Necessary and sufficient conditions for the well r²e^(−r²) to bind in two dimensions

In the continuum in two dimensions, H = −∇² − g v(r) (ħ = 1, mass ½), with v(r) = r²e^(−r²). For angular momenta m = 1, 2, 3, 4, 6, 7 and 10, bound the coupling at which the first bound state appears.

Bounds and their coefficients are rounded outwards (lower bounds down, sufficient couplings up). The table of lower bounds and the errors come from the printed numbers.

With t = ln r and λ = m, a sector binds exactly when some w(t), which stands for the radial function, has ∫(w′² + λ²w²) dt < g∫q w² dt, where q = r²v. Hölder's inequality and the sharp Sobolev inequality on the line then require g^p I(p) ≥ C(2λ)^(2p−1), with I(p) = ∫q^p dt and C = p^p Γ(p)²/((p − 1)^(p−1) Γ(2p)) (Glaser–Martin–Grosse–Thirring). p = 1 is Bargmann's condition.

I(1) = ∫ r³e^(−r²) dr = 1/2 = 0.5, so g ≥ 4λ
I(5/4) = ∫ r⁴e^(−5r²/4) dr = 0.096√5 √π ≈ 0.380479, so g ≥ 5.5859λ^(6/5)
I(3/2) = ∫ r⁵e^(−3r²/2) dr = 8/27 ≈ 0.296296, so g ≥ 5.7459λ^(4/3)
I(2) = ∫ r⁷e^(−2r²) dr = 3/16 = 0.1875, so g ≥ 16λ^(3/2)/3
I(3) = ∫ r¹¹e^(−3r²) dr = 20/243 ≈ 0.0823045, so g ≥ 4.4391λ^(5/3)
I(4) = ∫ r¹⁵e^(−4r²) dr = 315/8192 ≈ 0.0384521, so g ≥ 3.8748λ^(7/4)
I(6) = ∫ r²³e^(−6r²) dr = 1925/209952 ≈ 0.00916876, so g ≥ 3.2612λ^(11/6)
p → ∞ is Hardy's bound. q peaks at r ≈ 1.41, where dq/dr = (4r³ − 2r⁵)e^(−r²) vanishes, and q ≤ 0.54135 gives g ≥ 1.8472λ².

The resulting lower bounds on g are:
m | p = 1 | 5/4 | 3/2 | 2 | 3 | 4 | 6 | ∞
1 | 4.00 | 5.58 | 5.745 | 5.33 | 4.43 | 3.87 | 3.26 | 1.84
2 | 8.00 | 12.8 | 14.47 | 15.084 | 14.0 | 13.0 | 11.6 | 7.38
3 | 12.0 | 20.8 | 24.8 | 27.71 | 27.70 | 26.4 | 24.4 | 16.6
4 | 16.0 | 29.4 | 36.4 | 42.6 | 44.74 | 43.8 | 41.4 | 29.5
6 | 24.0 | 47.9 | 62.6 | 78.3 | 87.9 | 89.12 | 87.0 | 66.4
7 | 28.0 | 57.7 | 76.9 | 98.7 | 113.7 | 116.72 | 115.5 | 90.5
10 | 40.0 | 88.5 | 123 | 168 | 206 | 217.8 | 222.18 | 184

Any trial w gives a sufficient coupling, the left side's integral over the right's. Calogero's has a kink at r = R, and the Sobolev optimizers are smooth.
m = 1: min(r/R, R/r) with R = 1.3 gives 2/0.29801, or 6.72. √sech(2 ln(r/1.3)) gives (3π/4)/0.406839, or 5.7915.
m = 2: min(r/R, R/r)² with R = 1.4 gives 4/0.20528, or 19.5. sech(2 ln(r/1.3)) gives (16/3)/0.350784, or 15.205.
m = 3: min(r/R, R/r)³ with R = 1.4 gives 6/0.15424, or 39.0. sech(3 ln(r/1.4)) gives 8/0.280181, or 28.56.
m = 4: min(r/R, R/r)⁴ with R = 1.4 gives 8/0.12249, or 65.4. sech²(2 ln(r/1.4)) gives (64/5)/0.284006, or 45.07.
m = 6: min(r/R, R/r)⁶ with R = 1.4 gives 12/0.085861, or 139.8. sech³(2 ln(r/1.4)) gives (768/35)/0.245141, or 89.52.
m = 7: min(r/R, R/r)⁷ with R = 1.4 gives 14/0.074491, or 188. sech³(7 ln(r/1.4)/3) gives (128/5)/0.218263, or 117.29.
m = 10: min(r/R, R/r)¹⁰ with R = 1.4 gives 20/0.053101, or 377. sech⁵(2 ln(r/1.4)) gives (10240/231)/0.199167, or 222.58.

A validated node count gives the true thresholds, and relative errors are measured from the middle of its interval. The table has them for the better upper bound and for the best finite p above. Its last columns share out the latter's loss, unless that is negligible, between the two inequalities, in the true state (uncertified).
m | between | upper bound's error | p | its error | Hölder's share | Sobolev's
1 | 5.78318 and 5.78319 | 0.14% | 3/2 | 0.66% | 84% | 16%
2 | 15.1691 and 15.1692 | 0.24% | 2 | 0.56% | 80% | 20%
3 | 28.196 and 28.197 | 1.3% | 2 | 1.7% | 63% | 37%
4 | 44.886 and 44.887 | 0.41% | 3 | 0.33% | 75% | 25%
6 | 89.299 and 89.300 | 0.25% | 4 | 0.20% | 72% | 28%
7 | 117.033 and 117.034 | 0.22% | 4 | 0.27% | 66% | 34%
10 | 222.374 and 222.375 | 0.092% | 6 | 0.087% | 69% | 31%